A one-dimensional cluster ABC with contact forces

The real line holds one particle A of mass 3, one particle B of mass 1 and a fixed centre C. H = Σpᵢ²/2mᵢ + Σgᵢⱼδ(xᵢ − xⱼ) over three pairs (ħ = 1), where g(AB) = −1, g(AC) = −1 and g(BC) = −1. Is ABC stable, and where is the bottom E of its spectrum?

Decimal bounds, including those on the margin of stability, are rounded outwards (lower ones down, upper ones up). Percentages come from the printed bounds.

A pair of reduced mass μ has the cusp exp(−κ|x|), with κ = −μg: κ(AB) = 1 × 3/4 = 3/4, κ(AC) = 1 × 3 = 3 and κ(BC) = 1 × 1 = 1. So AB is bound at −½ × 3/4 × 1 = −3/8, AC is bound at −½ × 3 × 1 = −3/2 and BC is bound at −½ × 1 × 1 = −1/2.

Share each particle's kinetic energy equally among its attractive pairs (two for A, two for B), which then have reduced masses μ(AB) = 3/2, μ(AC) = 6 and μ(BC) = 2. That gives E ≥ −Σμg²/2 = −19/4 = −4.7500.

Barta: E is at least the least Hψ/ψ of any positive ψ. The product ψ of the three cusps cancels every δ, and decays in each gap at the rate a = Σκ of the pairs spanning it. With vᵢ = −∂ᵢ ln ψ/mᵢ, the three orderings up to reflection have
ordering | a | v | Hψ/ψ = −Σ½mv² | probability
ABC | 15/4, 4 | −5/4, −1/4, 0 | −75/32 − 1/32 = −19/8 | 7/38
ACB | 15/4, 7/4 | −5/4, 0, 7/4 | −75/32 − 49/32 = −31/8 | 8/19
BAC | 7/4, 4 | −7/4, −3/4, 0 | −49/32 − 27/32 = −19/8 | 15/38
The least value, in ACB, proves E ≥ −31/8 = −3.8750. The probabilities go as 1/Πa, and averaging gives E ≤ −457/152 ≤ −3.0065.

The v need not be a gradient. Squaring ∂ᵢ + mᵢvᵢ proves E ≥ −max Σ½mv² whenever the separation speeds of two neighbours, before and after their exchange, add up to at least −2g: 2 for AB, 2 for AC and 2 for BC. The centre C keeps v = 0. The optimum rounds to this, with v reversed and negated in mirror images.
ordering | v | Σ½mv²
ABC | −1.4, −0.45, 0 | 3.04125
ACB | −1.11, 0, 1.55 | 3.0494
BAC | −1.94, −0.89, 0 | 3.06995
In ACB, for instance, AC has 1.11 + 0.89 = 2 with CAB and CB has 1.55 + 0.45 = 2 with ABC. Hence E ≥ −3.06995.

For an upper bound, let the rate in a gap depend freely on the two groups that it separates: a = 3.7 for A–BC, 1.7 for B–AC and 4.2 for C–AB.
ordering | probability | v | Σ½mv² | contacts Σga
ABC | 0.1771 | −37/30, −0.5, 0 | 2.407 | −3.7 − 4.2 = −7.9
ACB | 0.4375 | −37/30, 0, 1.7 | 3.727 | −3.7 − 1.7 = −5.4
BAC | 0.3854 | −1.7, −5/6, 0 | 2.487 | −1.7 − 4.2 = −5.9
The unrounded entries give E ≤ −3.0204, and sums of 3, 8 and 24 such functions give −3.0258, −3.0345 and −3.0366 (0.38 s).

Against E ≤ −3.0366, relative gaps are 56% for shared kinetic energy, 28% for Barta and 0.62% for the unrounded v, whose bound is −3.0554 (5 ms). Uncertified, the optimum's multipliers (and the trial state) give probability 0.486 (0.461) to ACB, 0.352 (0.367) to BAC and 0.162 (0.172) to ABC, while ⟨δ⟩ is 1.36 (1.33) for AB, 3.24 (3.24) for AC and 1.51 (1.50) for BC.

Thresholds are −3/2 for B + AC, −1/2 for A + BC and −3/8 for C + AB. So ABC is stable, by at least 1.5366 and at most 1.5554, against B + AC.